Symmetry sectors of the t–J model on the complete graph of five sites

The bonds ⟨ij⟩ are 1–2, 1–3, 1–4, 1–5, 2–3, 2–4, 2–5, 3–4, 3–5, 4–5. N electrons, at most one to a site, hop with amplitude −t and interact by Σ J(Sᵢ·Sⱼ − nᵢnⱼ/4). Enclose the lowest eigenvalue E₀, and find its symmetry, for
  (a) N = 4; t = −1; J = 1
  (b) N = 4; t = 1; J = 6

(a) Label an empty site 0, and order the creation operators by site, ↑ before ↓. A symmetry relabels them, and reordering gives a sign. Take Sᶻ = 0, which every multiplet has. Split the 30 states by their signs under the site swap (1 2)(3 4), the site swap (1 3)(2 4) and ↑ ↔ ↓. In a sector, the amplitudes of a few configurations fix the rest, and each row below gives Hψ at one of them.

Sector (+ + +), on ↑↑↓↓0, ↑↑↓0↓, ↑↓↑↓0, ↑↓↑0↓, ↑↓↓↑0, ↑↓↓0↑: [[−2, 4, 1, 0, 1, 0], [1, −3, 0, 0, 0, 0], [1, 0, −2, 4, 1, 0], [0, 0, 1, −3, 0, 0], [1, 0, 1, 0, −2, 4], [0, 0, 0, 0, 1, −3]]. Its characteristic polynomial is x⁶ + 15x⁵ + 78x⁴ + 150x³ + 21x² − 165x − 100 = (x − 1)(x + 1)²(x + 4)(x + 5)². The lowest root is −5.

Sector (+ + −), on ↑↑↓0↓, ↑↓↑0↓, ↑↓↓0↑: [[−3, −1, 1], [−1, −3, 1], [1, 1, −3]]. Its polynomial is x³ + 9x² + 24x + 20 = (x + 2)²(x + 5). The lowest root is −5.

Sector (+ − +), on ↑↑↓0↓, ↑↓↑0↓, ↑↓↓0↑: [[−3, 2, 2], [2, −1, 0], [2, 0, −1]]. Its polynomial is x³ + 5x² − x − 5 = (x − 1)(x + 1)(x + 5). The lowest root is −5.

Sector (+ − −), on ↑↑↓↓0, ↑↑↓0↓, ↑↓↑0↓, ↑↓↓0↑: [[−2, 4, 0, 0], [1, −3, 1, −1], [0, 1, −1, 1], [0, −1, 1, −1]]. Its polynomial is x⁴ + 7x³ + 10x² = x²(x + 2)(x + 5). The lowest root is −5.

Sector (− + +), on ↑↑↓0↓, ↑↓↑0↓, ↑↓↓0↑: [[−1, 2, 0], [2, −3, 2], [0, 2, −1]]. Its polynomial is that of (+ − +).

Sector (− + −), on ↑↑↓0↓, ↑↓↑↓0, ↑↓↑0↓, ↑↓↓0↑: [[−1, 0, 1, 1], [0, −2, 4, 0], [1, 1, −3, −1], [1, 0, −1, −1]]. Its polynomial is that of (+ − −).

Sector (− − +), on ↑↑↓0↓, ↑↓↑0↓, ↑↓↓0↑: [[−1, 0, 2], [0, −1, 2], [2, 2, −3]]. Its polynomial is that of (+ − +).

Sector (− − −), on ↑↑↓0↓, ↑↓↑0↓, ↑↓↓↑0, ↑↓↓0↑: [[−1, −1, 0, −1], [−1, −1, 0, −1], [0, 0, −2, 4], [−1, −1, 1, −3]]. Its polynomial is that of (+ − −).

So E₀ = −5, in sectors (+ + +), (+ + −), (+ − +), (+ − −), (− + +), (− + −), (− − +) and (− − −).

(b) Split the 30 states by their signs under the site swap (1 2)(3 4), the site swap (1 3)(2 4) and ↑ ↔ ↓.

Sector (+ + +), on ↑↑↓↓0, ↑↑↓0↓, ↑↓↑↓0, ↑↓↑0↓, ↑↓↓↑0, ↑↓↓0↑: [[−12, −4, 6, 0, 6, 0], [−1, −11, 0, 7, 0, 7], [6, 0, −12, −4, 6, 0], [0, 7, −1, −11, 0, 7], [6, 0, 6, 0, −12, −4], [0, 7, 0, 7, −1, −11]]. Its polynomial is x⁶ + 69x⁵ + 1716x⁴ + 16944x³ + 25536x² − 399360x − 409600 = (x − 4)(x + 1)(x + 16)²(x + 20)². The lowest root is −20.

Sector (+ + −), on ↑↑↓0↓, ↑↓↑0↓, ↑↓↓0↑: [[−11, 1, −1], [1, −11, −1], [−1, −1, −11]]. Each diagonal entry, less the sizes of the rest of its row, gives the start of a Gershgorin disc: −13, −13, −13. So no level is below −13.

Sector (+ − +), on ↑↑↓0↓, ↑↓↑0↓, ↑↓↓0↑: [[−11, 5, 5], [5, −13, 7], [5, 7, −13]]. Its polynomial is x³ + 37x² + 356x + 320 = (x + 1)(x + 16)(x + 20). The lowest root is −20.

Sector (+ − −), on ↑↑↓↓0, ↑↑↓0↓, ↑↓↑0↓, ↑↓↓0↑: [[−12, −4, 0, 0], [−1, −11, −1, 1], [0, −1, −13, −1], [0, 1, −1, −13]]. Gershgorin's discs start at −16, −14, −15, −15. So no level is below −16.

Sector (− + +), on ↑↑↓0↓, ↑↓↑0↓, ↑↓↓0↑: [[−13, 5, 7], [5, −11, 5], [7, 5, −13]]. Its polynomial is that of (+ − +).

Sector (− + −), on ↑↑↓0↓, ↑↓↑↓0, ↑↓↑0↓, ↑↓↓0↑: [[−13, 0, −1, −1], [0, −12, −4, 0], [−1, −1, −11, 1], [−1, 0, 1, −13]]. Gershgorin's discs start at −15, −16, −14, −15. So no level is below −16.

Sector (− − +), on ↑↑↓0↓, ↑↓↑0↓, ↑↓↓0↑: [[−13, 7, 5], [7, −13, 5], [5, 5, −11]]. Its polynomial is that of (+ − +).

Sector (− − −), on ↑↑↓0↓, ↑↓↑0↓, ↑↓↓↑0, ↑↓↓0↑: [[−13, 1, 0, 1], [1, −13, 0, 1], [0, 0, −12, −4], [1, 1, −1, −11]]. Gershgorin's discs start at −15, −15, −16, −14. So no level is below −16.

So E₀ = −20, in sectors (+ + +), (+ − +), (− + +) and (− − +). Every level of the other sectors is at least 4.00 higher.